Seven impenetrable particles of unequal masses

Point particles of masses 1, 6, 1, 6, 3, 3 and 3 keep that order in a hard box of length 1. H = −Σ(1/mᵢ)∂ᵢ², and ψ vanishes at every contact, so this is a billiard in a 7-simplex. Bound its ground energy E, in units of π².

Bounds are rounded outwards (lower ones down, upper ones up). Percentages come from the printed bounds.

Equal masses m are free fermions with E = 140/m, and adding mass lowers E, so 70/3 ≤ E ≤ 140.

Let s₀, …, s₇ be the gaps. Their product φ is positive, and its local energy Hφ/φ, whose minimum is a lower bound (Barta), is 2/(s₀s₁) + 1/(3s₁s₂) + 2/(s₂s₃) + 1/(3s₃s₄) + 2/(3s₄s₅) + 2/(3s₅s₆) + 2/(3s₆s₇). Apply AM–GM with the weights (8, 1, 7, 2, 4, 3, 5)/30. The resulting monomial is least at s = (8, 9, 8, 9, 6, 7, 8, 5)/60, so π²E ≥ 8×30³/(5⁵·6⁷·7¹⁴·8³²·9²¹·12⁶·15⁵)^(1/30), or E ≥ 40.23.

Dropping the kinetic energy of every (k + 1)-th particle turns it into a wall that may stand anywhere. A block between walls costs e/length², and by Hölder the blocks together cost at least (Σ∛e)³. Unequal blocks are triangles and tetrahedra, certified by finite elements. Their e and all cube roots are rounded down.

k | frozen particles | blocks' masses and e | cost
1 | 1, 3, 5, 7 | (6) 1/6; (6) 1/6; (3) 1/3 | (0.550 + 0.550 + 0.693)³ ≥ 5.764
1 | 2, 4, 6 | (1) 1; (1) 1; (3) 1/3; (3) 1/3 | (1 + 1 + 0.693 + 0.693)³ ≥ 38.82
2 | 1, 4, 7 | (6, 1) 2.475; (3, 3) 5/3 | (1.352 + 1.185)³ ≥ 16.32
2 | 2, 5 | (1) 1; (1, 6) 2.475; (3, 3) 5/3 | (1 + 1.352 + 1.185)³ ≥ 44.24
2 | 3, 6 | (1, 6) 2.475; (6, 3) 1.214; (3) 1/3 | (1.352 + 1.066 + 0.693)³ ≥ 30.10
3 | 1, 5 | (6, 1, 6) 4.941; (3, 3) 5/3 | (1.703 + 1.185)³ ≥ 24.08
3 | 2, 6 | (1) 1; (1, 6, 3) 6.416; (3) 1/3 | (1 + 1.858 + 0.693)³ ≥ 44.77
3 | 3, 7 | (1, 6) 2.475; (6, 3, 3) 3.752 | (1.352 + 1.553)³ ≥ 24.51
3 | 4 | (1, 6, 1) 9.806; (3, 3, 3) 14/3 | (2.140 + 1.671)³ ≥ 55.34

Each particle moves in k of its k + 1 rows, so E ≥ 5.764 + 38.82 ≥ 44.58, E ≥ (16.32 + 44.24 + 30.10)/2 ≥ 45.33 and E ≥ (24.08 + 44.77 + 24.51 + 55.34)/3 ≥ 49.56. From above, try Πsᵃ, with a power a for each gap.

gap | adjacent Σ1/m | a | Σ(1/m)/(2a − 1) | mean s
s₀ | 1 | 3/2 | 1/2 | 4/29.5 = 0.136
s₁ | 1 + 1/6 = 7/6 | 3/2 | 7/12 | 4/29.5 = 0.136
s₂ | 1/6 + 1 = 7/6 | 3/2 | 7/12 | 4/29.5 = 0.136
s₃ | 1 + 1/6 = 7/6 | 3/2 | 7/12 | 4/29.5 = 0.136
s₄ | 1/6 + 1/3 = 1/2 | 5/4 | 1/3 | 3.5/29.5 = 0.119
s₅ | 1/3 + 1/3 = 2/3 | 5/4 | 4/9 | 3.5/29.5 = 0.119
s₆ | 1/3 + 1/3 = 2/3 | 5/4 | 4/9 | 3.5/29.5 = 0.119
s₇ | 1/3 | 1 | 1/3 | 3/29.5 = 0.102

With Σ(2a + 1) = 29.5 and the fourth column's sum, Dirichlet's integral gives π²E ≤ 28.5×27.5×(137/36)/4. A polynomial factor improves on it:

degree | terms | E ≤ | excess over 55.34 | time
0 | 1 | 75.56 | 37% | 6 ms
1 | 8 | 74.86 | 35% | 6 ms
2 | 36 | 67.56 | 22% | 6 ms
3 | 120 | 66.09 | 19% | 30 ms

So 55.34 ≤ E ≤ 66.09, where the lower bound is the cost of freezing particle 4, since each row is a bound by itself. The last trial state has the mean gaps (0.134, 0.141, 0.143, 0.142, 0.109, 0.118, 0.118, 0.095).